A strict-correlation bound on the ground state of three electrons hopping on 10 sites of a Lieb lattice

A finite lattice model has three spin-½ electrons, at most two per site. The sites are A (0,0), B (1,0), C (2,0), D (3,0), E (4,0), F (2,1), G (4,1), H (2,2), J (3,2), K (2,3):

  A B C D E
      F   G
      H J
      K

The gate-screened pair energy 120(1/r − 1/√(r² + 16)) is rounded to w = 91, 57, 33, 27, 18, 16, 14, 11, 9, 8 at squared distances r² = 1, 2, 4, 5, 8, 9, 10, 13, 16, 17. A pair on one site has w = 140. An attraction −w to B (−140 on the site itself) gives the rounded site energies v = A −91, B −140, C −91, D −33, E −16, F −57, G −14, H −27, J −18, K −14. With n_i counting the particles on site i, the Hamiltonian is Ĥ = T + Σ v_i n_i + W, where W is the total repulsion and T hops with amplitude −t = −10 along the bonds AB, BC, CD, CF, DE, EG, FH, HJ, HK. E₀ is its lowest eigenvalue.

Bounds are rounded outwards (lower ones down, upper ones up). Gaps come from the printed numbers.

The pair energies are
    A   B   C   D   E   F   G   H   J   K
A 140  91  33  16   9  27   8  18  11  11
B     140  91  33  16  57  14  27  18  14
C         140  91  33  91  27  33  27  16
D             140  91  57  57  27  33  14
E                 140  27  91  18  27  11
F                     140  33  91  57  33
G                         140  27  57  18
H                             140  91  91
J                                 140  57
K                                     140

Upper bounds. Without hopping, the best configuration (list of occupied sites) is ACK, with repulsion 33 + 11 + 16 = 60 and site energy −196, so E₀ ≤ −136. A trial vector from diagonalizing 450 states of least |S_z| gives E₀ ≤ −165.52, with ⟨n⟩ = A 0.58, B 0.85, C 0.48, D 0.06, E 0.02, F 0.03, G 0.002, H 0.35, J 0.16, K 0.47. Gaps are relative to the 29.52 that hopping gains.

Lower bounds. For any potential u, Ĥ = (T + Σ (v_i + u_i) n_i) + (W − Σ u_i n_i). The first part describes free fermions, and is at least the sum of its lowest filled levels, which are rounded down here. The second is classical, and is at least its minimum over the 210 configurations.
1. Take u = 0. The filled levels sum to −2·143.87 − 94.19 = −381.93. The classical minimum is 31, at AEK. So E₀ ≥ −350.93 (gap 628%).
2. Take u = −v, which leaves bare hopping. The filled levels sum to −2·21.02 − 16.19 = −58.23. The classical minimum is 60 − 196 = −136, at ACK. So E₀ ≥ −194.23 (gap 97%).
3. Take the mean field of the trial occupations, Σ_{j≠i} w_ij ⟨n_j⟩ + 70⟨n_i⟩, rounded and shifted: u = (91, 121, 104, 52, 0, 112, 5, 78, 51, 44). The filled levels sum to −2·25.93 − 24.57 = −76.43. The classical minimum is 84 − 273 = −189, at ACH. So E₀ ≥ −265.43 (gap 338%).
4. Maximize over u, which is Kohn–Sham theory with the strictly correlated functional, and round: u = (75, 131, 84, 29, 5, 63, 5, 24, 11, 0). The filled levels sum to −2·27.64 − 23.29 = −78.57. The classical minimum is 84 − 183 = −99, at ACH (tied with ACJ, ACK, BBG, BDK, BEF and BEH). So E₀ ≥ −177.57 (gap 41%).

Before u is rounded, mixtures of the free ground states and of the classical minima share one density, A 0.50, B 0.56, C 0.50, D 0.23, E 0.20, F 0.11, G 0.06, H 0.34, J 0.12, K 0.37 (uncertified; rounding makes them total 2.99). The gap of 12.05 has two sources: the trial vector lies 6.09 above step 4's sum of levels and 5.96 above its classical minimum. Eight of the vector's likeliest configurations are
configuration | repulsion W | Σu | W − Σu above its minimum | probability
ACK | 33 + 11 + 16 = 60 | 159 | 0 | 0.141
ACH | 33 + 18 + 33 = 84 | 183 | 0 | 0.105
ABK | 91 + 11 + 14 = 116 | 206 | 9 | 0.098
ABH | 91 + 18 + 27 = 136 | 230 | 5 | 0.097
BCK | 91 + 14 + 16 = 121 | 215 | 5 | 0.097
BBK | 140 + 14 + 14 = 168 | 262 | 5 | 0.081
BBH | 140 + 27 + 27 = 194 | 286 | 7 | 0.060
BCH | 91 + 27 + 33 = 151 | 239 | 11 | 0.054

Changing the hopping, with u optimized anew and each gap relative to that hopping's gain:
t | E₀ ≥, with u = 0 | E₀ ≥, best u | E₀ ≤ | gap
2 | −340.5 | −140.40 | −137.53 | 188%
5 | −342.9 | −152.87 | −145.55 | 77%
10 | −351.0 | −177.57 | −165.52 | 41%
20 | −378.5 | −230.66 | −211.54 | 25%
50 | −503.0 | −394.98 | −363.23 | 14%
200 | −1317.4 | −1234.48 | −1193.58 | 3.9%